Diamagnetism and the Landau bound combined

(a) A particle in the plane has H = Π² + V, where Π = p − A and ħ = 2m = 1. The field curl A is B = 9r/2, and V = r⁶/2. Enclose its lowest energy E₀ over all angular momenta.
(b) As in (a), with V = r⁶.

Bounds are rounded outwards (lower ones down, upper ones up). Gaps and percentages come from the rounded numbers as printed.

(a) As [Π₁, Π₂] = iB, Π² − B is a square. By the diamagnetic inequality also Π² ≥ div W − W² for any radial field W, with div W = W′ + W/r. Mixing them in shares θ and 1 − θ gives H ≥ U = V + θB + (1 − θ)(div W − W²).

θ = 1 has U = r⁶/2 + 9r/2, and so E₀ ≥ 0.

θ = 0 with W = r³/2 + r has
  U = r⁶/2 + (−r⁶/4 − r⁴ + r² + 2) = r⁶/4 − r⁴ + r² + 2
  U − 2 = r⁶/4 − r⁴ + r² = (1/4)r²(r² − 2)² ≥ 0
so E₀ ≥ 2.

θ = 1/2 with W = 9r/5 + 1/5 has
  U = r⁶/2 + (1/2)(9r/2) + (1/2)(−81r²/25 − 18r/25 + 89/25 + 1/(5r)) = r⁶/2 − 81r²/50 + 189r/100 + 89/50 + 1/(10r)
  r(U − 62/25) = r⁷/2 − 81r³/50 + 189r²/100 − 7r/10 + 1/10 = (r − 4/5)²[(405/512)(r − 4/9)² + r⁵/2 + 4r⁴/5 + 121r³/128 + 41r²/256] + 47r⁵/3200 + 3157r⁴/64000 ≥ 0
so E₀ ≥ 62/25 = 2.48.

Upper bound. Take A azimuthal, of size 3r²/2. Radial states see the potential r⁶/2 + 9r⁴/4. The state ψ = e^(−ar²/2) has ⟨rⁿ⁺²⟩/⟨rⁿ⟩ = (n + 2)/(2a), and kinetic energy a. So ⟨H⟩ = a + 3/a³ + 9/(2a²), which has a minimum near a = 2.34, and a = 5/2 gives E₀ ≤ 5/2 + 24/125 + 18/25 = 853/250 < 3.42.

So 2.48 ≤ E₀ ≤ 3.42, a gap of 30% of ⟨Π²⟩ (3.11). Numerically (uncertified) E₀ ≈ 3.317. On the same scale the lower bounds 0.00, 2.00 and 2.48 miss it by 107%, 42% and 27%, and the upper by 3.3%.

(b) θ = 1 has U = r⁶ + 9r/2, and so E₀ ≥ 0.

θ = 0 with W = r³/2 + 5r/4 has
  U = r⁶ + (−r⁶/4 − 5r⁴/4 + 7r²/16 + 5/2) = 3r⁶/4 − 5r⁴/4 + 7r²/16 + 5/2
  U − 12/5 = 3r⁶/4 − 5r⁴/4 + 7r²/16 + 1/10 = (3/4)r²(r² − 1)² + (1/4)(r² − 5/8)² + 3/1280 ≥ 0
so E₀ ≥ 12/5 = 2.4.

θ = 1/2 with W = 2r + 1/6 has
  U = r⁶ + (1/2)(9r/2) + (1/2)(−4r² − 2r/3 + 143/36 + 1/(6r)) = r⁶ − 2r² + 23r/12 + 143/72 + 1/(12r)
  r(U − 5/2) = r⁷ − 2r³ + 23r²/12 − 37r/72 + 1/12 = (r − 3/4)²[r³(r + 3/4)² + (49/108)(r − 4/7)² + 9r³/8 + 533r²/432] + 695r³/6912 + 287r²/6912 ≥ 0
so E₀ ≥ 5/2 = 2.5.

Upper bound. Take A azimuthal, of size 3r²/2. Radial states see the potential r⁶ + 9r⁴/4. The state ψ = e^(−ar²/2) has ⟨rⁿ⁺²⟩/⟨rⁿ⟩ = (n + 2)/(2a), and kinetic energy a. So ⟨H⟩ = a + 6/a³ + 9/(2a²), which has a minimum near a = 2.53, and a = 5/2 gives E₀ ≤ 5/2 + 48/125 + 18/25 = 901/250 < 3.61.

So 2.50 ≤ E₀ ≤ 3.61, a gap of 35% of ⟨Π²⟩ (3.17). Numerically (uncertified) E₀ ≈ 3.504. On the same scale the lower bounds 0.00, 2.40 and 2.50 miss it by 111%, 35% and 32%, and the upper by 3.3%.